Certifying the spin gap of a C₁₂H₁₀ hydrocarbon with one square and one hexagon in the Pariser–Parr–Pople model

The molecule is C₁₂H₁₀, with the SMILES C=Cc1ccc(C2=CC=C2)cc1. Its 12 carbons, numbered in that order, have one π orbital each, and the 13 bonds are 1–2–…–10, 11–12, 3–12, 6–11 and 7–10. The Hamiltonian is H = −Σ tᵢⱼhᵢⱼ + U Σ nᵢ↑nᵢ↓ + Σ Vᵢⱼ(nᵢ − 1)(nⱼ − 1), where hᵢⱼ = Σσ (c†ᵢσ cⱼσ + h.c.) hops along a bond. The hopping tᵢⱼ is 2.6 eV on 1–2, 2.2 eV on 2–3 and 6–7, and 2.4 eV on the other bonds, with U = 8 eV. The geometry is idealized as flat, with bonds of 1.4 Å, regular rings, radial bonds from the rings and 120° angles in the chains; 1–2–3–12 and 5–6–7–10 are trans. The last sum has each pair of atoms once. At r Å apart, Vᵢⱼ is the screened form U/(2√(1 + 0.6117r²)) rounded to 0.01 eV, which at the shortest distances gives 2.70 eV at 1.40 Å, 2.17 eV at 1.98 Å and 1.87 eV at 2.42 Å.

For 12 π electrons in this finite lattice model, E(S) is the lowest energy with total spin S. Which spin lies lowest, and by how much?

Bounds are rounded outwards (lower ones down, upper ones up). Gaps and ratios come from the rounded numbers.

The Hückel levels are ±5.516, ±4.764, ±3.399, ±2.400, ±1.898 and 0 (twice) eV, so 12 free electrons leave an open shell, with two in the two orbitals at 0 eV. Atoms 1, 3, 5, 7, 9 and 11 form one sublattice, against six in the other, so Ovchinnikov's rule suggests S = 0. The table has the first four of the seven possible spins.

S | multiplets | free electrons | E(S) ≤ (Lanczos vector)
0 | 226,512 | −35.95 | −23.463
1 | 382,239 | −35.95 | −23.079
2 | 196,625 | −32.16 | −20.470
3 | 44,044 | −27.36 | −17.296

The trial states suggest Δ = E(1) − E(0) ≈ 0.384 eV, but a positive lower bound on Δ needs a lower bound on E(1) above −23.463 eV. We minimize ⟨H⟩ over moments for which ⟨A†B⟩ is a positive semidefinite matrix, and verify the dual solution in interval arithmetic. The sector enters as ⟨A†Z⟩ = 0 for Z = Σnᵢ − 12 and the total Sᶻ − S and S⁺, which annihilate a multiplet's top state. Moments are averaged over particle–hole conjugation. Rung 0 draws A and B from 1, cᵢσ, nᵢ, nᵢ↑nᵢ↓, cᵢ↑cᵢ↓ and the spins Sᵢ, and each later rung adds a family, all together with adjoints, spin-rotated images and i ↔ j.

rung | added | moments | seconds | E(0) ≥ | E(1) ≥ | Δ ≥ | Δ ≤
0 | – | 312 and 552 | 0.4 | −35.955 | −35.955 | −12.492 | 12.876
1 | nᵢ↓cᵢ↑ on the 12 atoms | 408 and 750 | 0.7 | −26.370 | −25.728 | −2.265 | 3.291
2 | c†ᵢσ cⱼσ′ and cᵢσ cⱼσ′ on the 13 bonds | 949 and 2008 | 7.3 | −25.416 | −24.571 | −1.108 | 2.337
3 | Sᶻᵢcⱼ↑ + S⁻ᵢcⱼ↓ on the 13 bonds | 1331 and 2772 | 15 | −24.212 | −23.809 | −0.346 | 1.133
4 | nᵢcⱼ↑ on the 13 bonds | 1957 and 4039 | 45 | −24.093 | −23.662 | −0.199 | 1.014

No rung proves Δ > 0: the last leaves 0.583 eV between the bounds on E(1), which is 1.5 times the expected gap. The differences of each rung's two lower bounds, 0.642, 0.845, 0.403 and 0.431 eV from rung 1 on, are only estimates. At rung 2, a rotation-invariant mixture with only ⟨S²⟩ ≥ 2 has 949 moments and gives E(1) ≥ −25.377 eV, a loss of 0.806 eV. Keeping Sᶻ = 1 but dropping the condition on S⁺ gives −24.573 eV, a loss of 0.002 eV.

Some uncertified moments at rung 4, beside the trial states', are:

moment | S = 0, optimum | S = 0, trial | S = 1, optimum | S = 1, trial
⟨Sᶻ₁⟩ | 0.000 | 0.000 | 0.047 | 0.026
⟨Sᶻ₂⟩ | 0.000 | 0.000 | −0.008 | −0.013
⟨Sᶻ₃⟩ | 0.000 | 0.000 | 0.051 | 0.046
⟨Sᶻ₄⟩ | 0.000 | 0.000 | −0.0004 | −0.025
⟨Sᶻ₅⟩ | 0.000 | 0.000 | 0.047 | 0.054
⟨Sᶻ₆⟩ | 0.000 | 0.000 | −0.003 | −0.036
⟨Sᶻ₇⟩ | 0.000 | 0.000 | 0.170 | 0.214
⟨Sᶻ₈⟩ | 0.000 | 0.000 | 0.244 | 0.253
⟨h₁₂⟩ | 1.636 | 1.690 | 1.622 | 1.687
⟨h₂₃⟩ | 0.719 | 0.636 | 0.733 | 0.641
⟨h₃₄⟩ | 1.129 | 1.164 | 1.108 | 1.157
⟨h₃,₁₂⟩ | 1.128 | 1.162 | 1.107 | 1.154
⟨h₄₅⟩ | 1.292 | 1.275 | 1.288 | 1.282
⟨h₅₆⟩ | 1.094 | 1.141 | 1.081 | 1.122
⟨h₆₇⟩ | 0.847 | 0.720 | 0.847 | 0.771
⟨h₆,₁₁⟩ | 1.093 | 1.140 | 1.081 | 1.121
electrons per orbital at −2.400 | 1.893 | 1.907 | 1.881 | 1.906
electrons per orbital at −1.898 | 1.853 | 1.862 | 1.822 | 1.867
electrons per orbital at 0.000 | 1.000 | 1.000 | 1.000 | 1.000
electrons per orbital at 1.898 | 0.147 | 0.138 | 0.178 | 0.133